Weighted clusters for the transverse-field Ising ferromagnet on a 1/8-depleted simple cubic lattice, J = (−1, −1, −1, −1), h = 2.5

Spins 1/2 with Pauli matrices X, Y, Z sit on an infinite simple cubic lattice with 1/8 of its sites removed. Its 3D cell has seven sites (A1, A2, B, C1, C2, D1, D2), and C1(0,0,1) is C1 shifted by (0,0,1) cells. Each cell's 18 bonds form four symmetry classes:
class 1, J₁ = −1: A1–C1, A1–C1(0,0,1), A1–C2, A1–C2(0,1,0), A2–C1, A2–C1(0,−1,0), A2–C2, A2–C2(0,0,−1) (making sheets)
class 2, J₂ = −1: B–D1, B–D1(0,0,−1), B–D2, B–D2(0,1,0) (making sheets)
class 3, J₃ = −1: A1–D1, A1–D2(−1,1,0), A2–D1(−1,0,−1), A2–D2 (making chains)
class 4, J₄ = −1: B–C1, B–C2(1,0,0) (making three-site paths)
H = Σ J ZᵢZⱼ − h Σ Xᵢ counts each bond once, with h = 2.5. Bound the ground-state energy per site, e.

Bounds are rounded outwards (lower ones down, upper ones up). Gaps and percentages come from the printed numbers.

Let z₁, z₂, z₃, z₄ be the means of ⟨ZZ⟩ over each class and x(A), x(B), x(C), x(D) those of ⟨X⟩ over each letter's sites. Then e = −(8/7)z₁ − (4/7)z₂ − (4/7)z₃ − (2/7)z₄ − (5/7)x(A) − (5/14)x(B) − (5/7)x(C) − (5/7)x(D). A site's X term anticommutes with its half of its bonds, of norm 3 at an A site, 3 at a B site, 2.5 at a C site and 2 at a D site. Their squares add, so e ≥ −(2/7)√(2.5² + 3²) − (1/7)√(2.5² + 3²) − (2/7)√(2.5² + 2.5²) − (2/7)√(2.5² + 2²) ≥ −3.5986.

Any state bounds e from above. These repeat a unit along the given cell vectors, perhaps with commuting or disjoint gates on top, so that interval arithmetic can evaluate them on the infinite lattice.
optimized unit | repeated by | e ≤
seven unentangled spins | (1,0,0) (0,1,0) (0,0,1) | −3.1901
seven spins with 18 commuting gates exp(−iθSᶻSᶻ), one a bond, in local axes | (1,0,0) (0,1,0) (0,0,1) | −3.1983
one 14-site cluster | (2,−1,1) (0,1,0) (0,0,1) | −3.1949
one 14-site cluster joined by two 4-site and two 3-site gates | (2,−1,1) (0,1,0) (0,0,1) | −3.1979

For Anderson's cluster bound, spread one cell's total couplings, −8 for z₁, −4 for z₂, −4 for z₃, −2 for z₄, −5 for x(A), −2.5 for x(B), −5 for x(C) and −5 for x(D), over the matching terms in a cluster, to make an operator W. Averaged over its symmetry copies, ⟨W⟩ = 7e in the ground state, so e ≥ λ/7 for its lowest eigenvalue λ. The weights can be tuned, and other terms added with weights that cancel over equivalent places, since neither changes that average. These are five of 38 clusters tried with tuned weights, each the best trade-off of bound and simplicity in its size range, except IV, picked as a weaker contrast:
I, a class-3 bond with four of its eight neighbours: A1, D1, B, B(0,0,1), C1, C1(0,0,1)
II, a class-3 bond with six of its eight neighbours: A1, D1, B, B(0,0,1), C1, C1(0,0,1), C2, C2(0,1,0)
III, A1 with its six neighbours and four further sites: A1, D1, D2(−1,1,0), C1, C2, C1(0,0,1), C2(0,1,0), B, B(−1,0,0), B(0,0,1), B(−1,1,0)
IV, B with its six neighbours and four further sites: B, D1(0,0,−1), C1, C2(1,0,0), D1, D2, D2(0,1,0), A2, A1(1,0,0), A2(0,1,0), A1(1,−1,0)
V, A1 with its six neighbours and six further sites: A1, D1, D2(−1,1,0), A2(−1,1,0), A2(1,0,1), C1, C2, C1(0,0,1), C2(0,1,0), B, B(−1,0,0), B(0,0,1), B(−1,1,0)

The table has certified lower bounds on e, with the number of free weights in brackets. The gap is from a row's best bound to the best trial state's energy, relative to that energy's magnitude, 3.1983.
cluster | sites | bonds by class | equal weights | tuned weights | added pair terms | added three-site terms | gap | seconds
I | 6 | 2+2+1+2 | −3.2498 | none free | none free | none free | 1.6% | <0.1
II | 8 | 4+2+1+2 | −3.2256 | −3.2197 (2) | −3.2188 (7) | −3.2187 (19) | 0.64% | 0.4
III | 11 | 4+4+2+4 | −3.2084 | none free | none free | none free | 0.32% | 0.2
IV | 11 | 4+4+4+2 | −3.2565 | −3.2193 (2) | −3.2180 (10) | −3.2178 (41) | 0.61% | 2
V | 13 | 4+4+4+4 | −3.3676 | −3.2063 (2) | −3.2057 (7) | not run | 0.23% | 8
On V, tuned weights close 95% of the gap from −3.3676 and added pair terms 0.35%.

Number the sites of III from 1 to 11. Equal weights put −2 for z₁ on 1–4, 1–5, 1–6, 1–7; −1 for z₂ on 2–8, 2–10, 3–9, 3–11; −2 for z₃ on 1–2, 1–3; −0.5 for z₄ on 4–8, 5–9, 6–10, 7–11; −5 for x(A) on 1; −0.625 for x(B) on 8, 9, 10, 11; −1.25 for x(C) on 4, 5, 6, 7; −2.5 for x(D) on 2, 3. Interval Cholesky factorization proves W ≥ −22.4586, so e ≥ −3.2084.

The best lower bound is the table's entry for V with added pair terms, whose certificate isn't printed. So −3.2057 ≤ e ≤ −3.1983, which is 0.0082 to 0.0156 below the unentangled state's −3.1901. Quantum Monte Carlo on 1008 sites at temperature 1/10 gives an uncertified −3.1994 ± 0.0009.
uncertified mean | optimum of cluster V | best trial state | difference × coefficient in e
z₁ | 0.7656 | 0.7759 | −0.0118
z₂ | 0.7179 | 0.7251 | −0.0041
z₃ | 0.7109 | 0.7292 | −0.0105
z₄ | 0.7554 | 0.7714 | −0.0046
x(A) | 0.4651 | 0.4521 | 0.0093
x(B) | 0.4882 | 0.4619 | 0.0094
x(C) | 0.5148 | 0.4977 | 0.0122
x(D) | 0.5937 | 0.5833 | 0.0074
The last column adds up to 0.0073, which differs from cluster V's gap of 0.0074 owing to rounding.

Reusing cluster III, without added terms, at other values of h gives these bounds, beside some of its uncertified means:
h | e ≥ | x(A) | x(B) | x(C) | x(D)
1 | −2.6717 | 0.17 | 0.17 | 0.20 | 0.25
1.5 | −2.7975 | 0.26 | 0.27 | 0.30 | 0.37
2 | −2.9752 | 0.36 | 0.37 | 0.40 | 0.48
3 | −3.5065 | 0.61 | 0.68 | 0.67 | 0.73
3.5 | −3.8765 | 0.74 | 0.84 | 0.81 | 0.84
4.5 | −4.7520 | 0.88 | 0.95 | 0.94 | 0.93
Used as a trial state at another h, the original ground state has energy e + (−(2/7)x(A) − (1/7)x(B) − (2/7)x(C) − (2/7)x(D))(h − 2.5), which can't be below that row's bound. Since e ≤ −3.1983, h = 3 gives (2/7)x(A) + (1/7)x(B) + (2/7)x(C) + (2/7)x(D) ≤ (−3.5065 + 3.1983)/(−0.5) ≤ 0.617 and h = 2 gives (2/7)x(A) + (1/7)x(B) + (2/7)x(C) + (2/7)x(D) ≥ (−2.9752 + 3.1983)/0.5 ≥ 0.446.